Do 4dπ and 4fπ cross in PN²¹⁺?

An electron in ℝ³ has H = −½Δ − 15/r_A − 7/r_B in atomic units, with A and B fixed R apart. In ξ = (r_A+r_B)/R and η = (r_B−r_A)/R, the level 4dπ has axial angular momentum m = 1, one node in ξ and one node in η, and 4fπ has m = 1, no node in ξ and 2 nodes in η (the names are those of the united atom). Are their energies E(R) ever equal?

Bounds are rounded outwards (lower ones down, upper ones up). The column "apart by at least" and the percentage come from the printed bounds.

4dπ starts from charge 22's 4d as −121/8 − (121/16)R². 3pπ and 4dπ never cross, so at large R they end at −25/2 (n = 3 on A) and −225/32 (n = 4 on A), 4dπ with parabolic numbers n₁ = 1, n₂ = 1. There it is about −225/32 − 7/R.
4fπ starts from charge 22's 4f as −121/8 − (121/32)R². 2pπ, 3dπ and 4fπ never cross, so at large R they end at −225/8 (n = 2 on A), −25/2 (n = 3 on A) and −225/32 (n = 4 on A), 4fπ with parabolic numbers n₁ = 0, n₂ = 2. There it is about −225/32 − 7/R − 28/(5R²).
These series put 4dπ lower at small R and 4fπ lower at large R.

With E = −2p²/R², 2r_Ar_B(H−E) is the sum of X = −∂(ξ²−1)∂ + 1/(ξ²−1) + p²(ξ²−1) − 22Rξ on ξ > 1 and Y = −∂(1−η²)∂ + 1/(1−η²) + p²(1−η²) − 8Rη on |η| < 1. 4dπ pairs X's second eigenvalue α with Y's second β, and 4fπ the lowest with the third. As α + β grows with p and vanishes at the level, a level is above a trial energy exactly when its α + β > 0 there. On Laguerre and Legendre series, X and Y are diagonal plus a sum of squares. Dropping the squares beyond a cut gives exact floors under α and β, and zeroing the coefficients beyond it gives ceilings.
At R = 0.2 and p = 0.553, 4dπ has α ≤ −6.219 and β ≤ 6.207, so α + β ≤ −0.012; 4fπ has α ≥ −12.173 and β ≥ 12.184, so α + β ≥ 0.011. So 4dπ < −2(0.553/0.2)² < 4fπ.
At R = 0.3 and p = 0.832, 4dπ has α ≥ −6.43 and β ≥ 6.47, so α + β ≥ 0.04; 4fπ has α ≤ −12.48 and β ≤ 12.42, so α + β ≤ −0.06. So 4fπ < −2(0.832/0.3)² < 4dπ.
Hence they cross between 0.2 and 0.3. At 0.3, cuts at N Laguerre and L Legendre terms give:
N | L | 4fπ | 4dπ | apart by at least | time
3 | 4 | [−15.90, −15.44] | [−15.36, −15.25] | 0.08 | 10 ms
3 | 6 | [−15.471, −15.456] | [−15.337, −15.256] | 0.119 | 10 ms
4 | 6 | [−15.466, −15.464] | [−15.324, −15.321] | 0.14 | 10 ms

Bisecting [0.2, 0.3], with cuts that enclose each level to 1/30 of their difference before rounding:
R | 4dπ | 4fπ | lower | N, L (each the larger of the two levels')
0.25 | [−15.337, −15.335] | [−15.363, −15.361] | 4fπ | 5, 6
0.22 | [−15.325, −15.323] | [−15.309, −15.308] | 4dπ | 5, 6
0.24 | [−15.3337, −15.3333] | [−15.3437, −15.3433] | 4fπ | 5, 6
0.23 | [−15.3297, −15.3295] | [−15.3258, −15.3257] | 4dπ | 6, 6
0.235 | [−15.3318, −15.3316] | [−15.3346, −15.3345] | 4fπ | 6, 6
0.232 | [−15.3305, −15.3304] | [−15.3293, −15.3292] | 4dπ | 6, 6
0.234 | [−15.3314, −15.3312] | [−15.3329, −15.3327] | 4fπ | 6, 6
0.233 | [−15.33090, −15.33089] | [−15.33101, −15.33100] | 4fπ | 8, 7
0.2325 | [−15.33069, −15.33068] | [−15.33014, −15.33011] | 4dπ | 7, 7
A crossing lies in [0.2325, 0.233], a range of 0.22%. The product RE falls as R grows, by the virial theorem, so the energy there is between 0.233×(−15.331)/0.2325 ≥ −15.364 and 0.2325×(−15.33)/0.233 ≤ −15.297, using long cuts for 4dπ's floor at 0.233 and its ceiling at 0.2325.

There, uncertified, 4dπ has kinetic energy 15.43, ⟨ξ⟩ = 4.11 and ⟨η⟩ = −0.04 in its eigenfunctions of X and Y, and 4fπ has 15.74, 5.40 and −0.03, so the slopes differ by 0.31/0.233 ≈ 1.3. Both have m = 1, yet the non-crossing rule fails, because α is a further conserved quantity: about −6.28 for 4dπ and −12.3 for 4fπ.

Since RE falls, on a stretch [x, y] the difference 4dπ − 4fπ is at least (y × 4dπ's floor at y − x × 4fπ's ceiling at x)/y:
on [0.553, 0.6], (0.553×16.1 − 0.6×14.6)/0.6 ≥ 0.238;
on [0.517, 0.553], (0.517×16 − 0.553×14.8)/0.553 ≥ 0.158;
on [0.489, 0.517], (0.489×15.9 − 0.517×14.9)/0.517 ≥ 0.138;
on [0.466, 0.489], (0.466×15.9 − 0.489×15)/0.489 ≥ 0.152;
on [0.447, 0.466], (0.447×15.84 − 0.466×15)/0.466 ≥ 0.194;
on [0.431, 0.447], (0.431×15.8 − 0.447×15.06)/0.447 ≥ 0.174;
on [0.417, 0.431], (0.417×15.76 − 0.431×15.1)/0.431 ≥ 0.148;
on [0.3, 0.3012], (0.3×15.46 − 0.3012×15.33)/0.3012 ≥ 0.0684.
With 22 more such stretches, not shown, that excludes a crossing from 0.3 to 0.6.